Bottom of the lowest band, from local energies, in a tetragonal lattice with space group P4cc

A particle in the infinite continuum has H = −∇² + V, where

V = 0.6 C₁ + 0.4 C₂ − 0.8 C₃
C₁ = cos x + cos y
C₂ = sin 2z
C₃ = sin 2x sin y cos z − sin x sin 2y cos z

The coordinates are the phases bᵢ·r of the cell's reciprocal basis, so ∇² = ∂x² + ∂y² + 0.75∂z², with energies in units of ħ²b₁²/2m. Reciprocal vectors G = (h, j, l) have integer entries, and |G|² = h² + j² + 0.75l². Bound the least energy E₀, which is measured from V's mean.

Bounds are rounded outwards (lower ones down, upper ones up). Percentages come from the printed numbers.

Term by term V ≥ −(0.6×2 + 0.4×1 + 0.8×2) = −3.2, and subdividing the cell proves V ≥ v = −1.61. To improve on E₀ ≥ −1.61, write H = (∇ + ∇S)†·(∇ + ∇S) + ε, with S real and periodic. Here ε = V + ∇²S − |∇S|² is the local energy of exp(−S). The first term is nonnegative and annihilates exp(−S), so min ε ≤ E₀ ≤ max ε (Barta).

Build S from C₁, C₂ and C₃. Each symmetrized wave C below has −∇²C = tC, so its coefficient in ∇Cᵢ·∇Cⱼ is that in CᵢCⱼ times (tᵢ + tⱼ − t)/2.

wave | t | size at most
C₁ | 1 | 2
C₂ | 3 | 1
C₃ | 5.75 | 2
C₄ = cos x cos y | 2 | 1
C₅ = cos 2z | 3 | 1
C₆ = cos 2x + cos 2y | 4 | 2
C₇ = cos x sin 2z + cos y sin 2z | 4 | 2
C₈ = cos x cos y cos 2z | 5 | 1
C₉ = sin 2x sin y sin z − sin x sin 2y sin z | 5.75 | 2
C₁₀ = cos 2x cos 2z + cos 2y cos 2z | 7 | 2
C₁₁ = cos 3x cos y + cos x cos 3y | 10 | 2
C₁₂ = sin 3x sin y cos z − sin x sin 3y cos z | 10.75 | 2
C₁₃ = sin 2x sin y sin 3z − sin x sin 2y sin 3z | 11.75 | 2
C₁₄ = cos 4z | 12 | 1
C₁₅ = cos 3x cos y cos 2z + cos x cos 3y cos 2z | 13 | 2
C₁₆ = cos 4x + cos 4y | 16 | 2
C₁₇ = cos 3x cos 3y | 18 | 1
C₁₈ = cos 4x cos 2z + cos 4y cos 2z | 19 | 2
C₁₉ = cos 4x cos 2y + cos 2x cos 4y | 20 | 2
C₂₀ = cos 3x cos 3y cos 2z | 21 | 1
C₂₁ = cos 4x cos 2y cos 2z + cos 2x cos 4y cos 2z | 23 | 2

C₁² = 1 + 2 C₄ + (1/2) C₆, so |∇C₁|² = 1 − (1/2) C₆
C₁C₂ = C₇, so ∇C₁·∇C₂ = 0
C₁C₃ = (1/2) C₁₂, so ∇C₁·∇C₃ = −C₁₂
C₂² = 1/2 − (1/2) C₁₄, so |∇C₂|² = 3/2 + (3/2) C₁₄
C₂C₃ = (1/2) C₉ + (1/2) C₁₃, so ∇C₂·∇C₃ = (3/4) C₉ − (3/4) C₁₃
C₃² = 1/4 − (1/4) C₄ + (1/4) C₅ − (1/8) C₆ − (1/4) C₈ − (1/8) C₁₀ + (1/4) C₁₁ + (1/4) C₁₅ − (1/8) C₁₆ − (1/4) C₁₇ − (1/8) C₁₈ + (1/8) C₁₉ − (1/4) C₂₀ + (1/8) C₂₁, so |∇C₃|² = 23/16 − (19/16) C₄ + (17/16) C₅ − (15/32) C₆ − (13/16) C₈ − (9/32) C₁₀ + (3/16) C₁₁ − (3/16) C₁₅ + (9/32) C₁₆ + (13/16) C₁₇ + (15/32) C₁₈ − (17/32) C₁₉ + (19/16) C₂₀ − (23/32) C₂₁

For S = s₁C₁ + s₂C₂ + s₃C₃, ε has mean −s₁² − 1.5 s₂² − 1.4375 s₃², and its terms include C₁ times 0.6 − s₁, C₂ times 0.4 − 3 s₂ and C₃ times −0.8 − 5.75 s₃.

The coefficients 0.6, 2/15 and −16/115 would make ∇²S cancel V. Tuned for a term-by-term estimate, S = 0.36 C₁ + 0.13 C₂ − 0.14 C₃ gives
ε = −0.183125 + 0.24 C₁ + 0.01 C₂ + 0.005 C₃ + 0.023275 C₄ − 0.020825 C₅ + 0.0739875 C₆ + 0.015925 C₈ + 0.0273 C₉ + 0.0055125 C₁₀ − 0.003675 C₁₁ − 0.1008 C₁₂ − 0.0273 C₁₃ − 0.02535 C₁₄ + 0.003675 C₁₅ − 0.0055125 C₁₆ − 0.015925 C₁₇ − 0.0091875 C₁₈ + 0.0104125 C₁₉ − 0.023275 C₂₀ + 0.0140875 C₂₁.
The waves add up to at most 1.1875 in size, so E₀ ≥ −1.371.

Tuned for the true minimum, S = 0.37 C₁ + 0.13 C₂ − 0.11 C₃ gives
ε = −0.17964375 + 0.23 C₁ + 0.01 C₂ − 0.1675 C₃ + 0.01436875 C₄ − 0.01285625 C₅ + 0.074121875 C₆ + 0.00983125 C₈ + 0.02145 C₉ + 0.003403125 C₁₀ − 0.00226875 C₁₁ − 0.0814 C₁₂ − 0.02145 C₁₃ − 0.02535 C₁₄ + 0.00226875 C₁₅ − 0.003403125 C₁₆ − 0.00983125 C₁₇ − 0.005671875 C₁₈ + 0.006428125 C₁₉ − 0.01436875 C₂₀ + 0.008696875 C₂₁.
At (π, π, 0), ε ≈ −0.511, and subdivision proves −0.535 ≤ ε ≤ 0.48 everywhere.

Since min ε is concave in S, it can be maximized numerically, and then proved by subdivision. The listed waves join S in order of their terms' sizes in the last ε above. The shortfall is measured from the upper end of −0.36140 ≤ E₀ ≤ −0.36139, which Ritz's method and a Schur complement give in 456 fully symmetric functions (the ground state is positive, so it has that symmetry).

waves in S | rounded coefficients of C₁, C₂, C₃ | E₀ ≥ | relative shortfall | time
C₁, C₂ and C₃ | 0.38, 0.13, −0.11 | −0.533 | 47% | 0.3 s
+ C₆, C₁₂ | 0.47, 0.12, −0.13 | −0.465 | 29% | 0.2 s
+ C₉, C₁₃, C₁₄ | 0.48, 0.13, −0.12 | −0.442 | 22% | 1.8 s
+ C₄, C₅, C₁₉, C₂₀, C₂₁ | 0.49, 0.13, −0.13 | −0.414 | 15% | 0.7 s
+ C₇, C₈, C₁₀, C₁₁, C₁₅, C₁₆, C₁₇, C₁₈ | 0.50, 0.13, −0.13 | −0.394 | 9.0% | 0.7 s
+ 21 more from the previous row's ε | 0.54, 0.13, −0.14 | −0.3713 | 2.7% | 1.5 s

Add one wave to C₁, C₂ and C₃ and optimize again, for six of the 18 others. C₆ with a rounded coefficient of 0.015 gives E₀ ≥ −0.499 (removing 20% of the shortfall), C₁₂ with −0.0023 gives −0.528 (2.9%) and C₁₄ with −0.0025 gives −0.510 (13%). C₉, C₁₃ and C₂₁ each remove little or nothing.

Second-order perturbation theory gives −0.6²×1/1 − 0.4²×(1/2)/3 − 0.8²×(1/4)/5.75 ≈ −0.4145, which is provably too low, by about 15% of |E₀|.